Second-order bounds on the dipole moment μ_y of methanethiol

Methanethiol, CH₄S, has the SMILES CS, whose order numbers its heavy atoms. The conformer taken has these (x, y, z) in Å and their images under x → −x: C1 (0, −0.23, −0.42), S2 (0, −0.10, 1.36), H on C1 (0.89, 0.21, −0.87), H on C1 (0, −1.30, −0.64), H on S2 (0, 1.23, 1.44). Ĥ is the Coulomb Hamiltonian of 8 electrons (18 more are frozen) in 7 orbitals: 2a″² 9a′² 10a′² 3a″² of Hartree–Fock (RHF) in cc-pVDZ, and the span of their 3 most occupied MP2 natural virtuals. Its rounded integrals define a finite-basis problem, not the continuum one. Energies are in Eh, with totals counted from E(RHF) = −437.725 Eh. The Fock levels are 2a″ −0.589 (51% on C1), 9a′ −0.528 (37% on C1), 10a′ −0.457 (69% on S2), 3a″ −0.353 (93% on S2), 11a′ 0.339 (53% on S2), 12a′ 0.539 and 4a″ 0.650. Percentages are uncertified weights of orbitals on atoms and, below, of vectors in excitations i → a of the RHF determinant (only the largest are listed).

ψ is the lowest of 254 ¹A′ states (in Cs), and A is the dipole moment μ_y, Σqy over all charges q, about the centre of nuclear charge (in D). Operators are projected on these states. Enclose ⟨A⟩ in ψ with a width quadratic in the error of the trial states φ: the normalized Møller–Plesset wavefunctions through a given order. A sharp floor under the second level may be used. Bounds are rounded outwards. Widths are taken from the printed bounds; other table entries, intermediate steps and diagnostics use unrounded values.

As exceptions, shares of the width and ratios quoted in the text come from the printed numbers. The bound s on the sine of φ's angle to ψ is rounded up.

The one-electron matrix of A has the rounded eigenvalues −2.88, −0.91, −0.09, 0.07, 0.44, 0.51, 2.42, and the frozen electrons add 0.88. Filling the unrounded ones from either end with 4 pairs gives A₋ = −6.8 ≤ A ≤ A₊ = 7.8. The second ¹A′ level (89% 10a′ → 11a′), rounded down, is β = 0.487. A verified Cholesky factorization of Ĥ − β plus a rank-one term proves that only ψ lies below it (this step needs the whole matrix, and is not timed below). Let E and a be the means in φ, r = (Ĥ − E)φ, σ = ‖r‖ and f = (A − a)φ. By Temple and Eckart, the sine of φ's angle to ψ is at most s = σ/√(σ² + (β − E)²).

For x ⊥ φ, subtracting [Ĥ, |x⟩⟨φ| − |φ⟩⟨x|] from A leaves ⟨A⟩ unchanged since ψ is an eigenstate (the hypervirial theorem). In φ, the mean becomes a′ = a − 2⟨r, x⟩ and the spread ρ = ‖f − Kx‖, where K is Ĥ − E projected off φ. Splitting ψ along and across φ then puts ⟨A⟩ between a′ ∓ 2sρ + s²(A∓ − a′ ∓ 2σ‖x‖), and solving Kx ≈ f removes the term linear in s.

Order 2 has E = −0.0336 and σ = 0.01978, so s = 0.01978/√(0.01978² + 0.5206²) ≈ 0.0380. It has a = 0.7564, ‖f‖ = 3.592 and ⟨r, f⟩ = −0.00295. On f, K has mean 0.71477 and root mean square 0.73166, so the best multiple is x = (0.71477/0.73166²) f = 1.34 f, with ρ = 3.592×√(1 − (0.71477/0.73166)²) ≈ 0.767. With x minimizing ρ among m vectors f, Kf, …:
m | ms | ρ | ‖x‖ | a′ | 2sρ | lower | upper
0 | – | 3.59 | 0 | 0.7564 | 0.273 | 0.47 | 1.04
1 | 0.4 | 0.767 | 4.80 | 0.7643 | 0.0583 | 0.69 | 0.84
2 | 2 | 0.349 | 5.17 | 0.7708 | 0.0265 | 0.733 | 0.808
4 | 3 | 0.0786 | 5.34 | 0.7729 | 0.00597 | 0.755 | 0.790
8 | 5 | 0.00434 | 5.36 | 0.7724 | 0.000329 | 0.760 | 0.784
16 | 6 | 2.38×10⁻⁵ | 5.36 | 0.7723 | 1.81×10⁻⁶ | 0.761 | 0.783

At m = 8 the bounds are 0.7724 − 0.000329 − 0.00144×(7.57 + 0.21) and 0.7724 + 0.000329 + 0.00144×(7.03 + 0.21). The two terms in ρ are then 2.7% of the width, against 96% at m = 0. The last x is 43% 10a′ → 11a′, 22% 10a′ → 12a′ and 18% 9a′ → 11a′, and its largest contributions to a′ − a are 0.014 (9a′ → 11a′), −0.0035 (3a″ → 4a″) and 0.0014 (10a′ → 11a′).

Diagonalization gives 0.7720869, from which these errors are counted. Each row uses the first m within 15% of its best width, and the last column divides its width by 0.0228, the distance from RHF's 0.7493 to the uncertified true 0.7721 (A₋ or A₊ marks a bound no better than that):
φ | dimension | σ | s | error of a | of the last a′ | width at m = 0 | m used | lower | upper | relative width
RHF | 1 | 0.219 | 0.411 | −0.023 | 0.020 | 8.8 | 4 | −1.1 | 2.6 | 160
order 1 | 49 | 0.0588 | 0.113 | −0.030 | 0.0021 | 1.9 | 8 | 0.66 | 0.88 | 9.6
order 2 | 218 | 0.0198 | 0.0380 | −0.016 | 0.00025 | 0.57 | 8 | 0.760 | 0.784 | 1.1
order 3 | 254 | 0.00717 | 0.0138 | −0.0068 | 3.2×10⁻⁵ | 0.21 | 8 | 0.7705 | 0.7736 | 0.14
order 4 | 254 | 0.00266 | 0.00512 | −0.0027 | 4.0×10⁻⁶ | 0.075 | 16 | 0.77189 | 0.77228 | 0.017
order 6 | 254 | 0.000367 | 0.000705 | −0.00032 | 5.2×10⁻⁸ | 0.011 | 16 | 0.7720831 | 0.7720905 | 0.00032

From order 1 to order 6, s falls 160-fold, the plain width 170-fold and the corrected one 30000-fold. The RHF value, 0.74925533, is first excluded by order 2, and order 6 proves that correlation in this space raises ⟨A⟩ by 0.0228277 to 0.0228352 D. ⟨A⟩ is positive, as order 1 is the first to prove. Of the uncertified shift, 0.0228, changes of occupation (chiefly 10a′ −0.019, 3a″ −0.018, 11a′ +0.021, 12a′ +0.018 and 4a″ +0.011) supply −0.0088. The other 0.0316 is off-diagonal, A_pq times the density matrix, with its largest terms from 9a′–11a′ (2×1.08×0.0171 ≈ 0.037) and 3a″–4a″ (2×0.420×(−0.0131) ≈ −0.011).

Changing C1–S2 from 1.78 Å (moving its two sides rigidly), with new orbitals, order 6 gives:
C1–S2 | RHF | range | s | m | ρ | a′ | lower | upper
1.50 Å | 0.64 | [−7.8, 8.2] | 0.00052 | 16 | 4.1×10⁻⁶ | 0.6517188 | 0.6517165 | 0.6517209
2.10 Å | 0.743 | [−6.5, 8.5] | 0.0018 | 16 | 2.7×10⁻⁵ | 0.788157 | 0.788135 | 0.788180

So ⟨A⟩ rises at each step from 1.50 Å to 2.10 Å.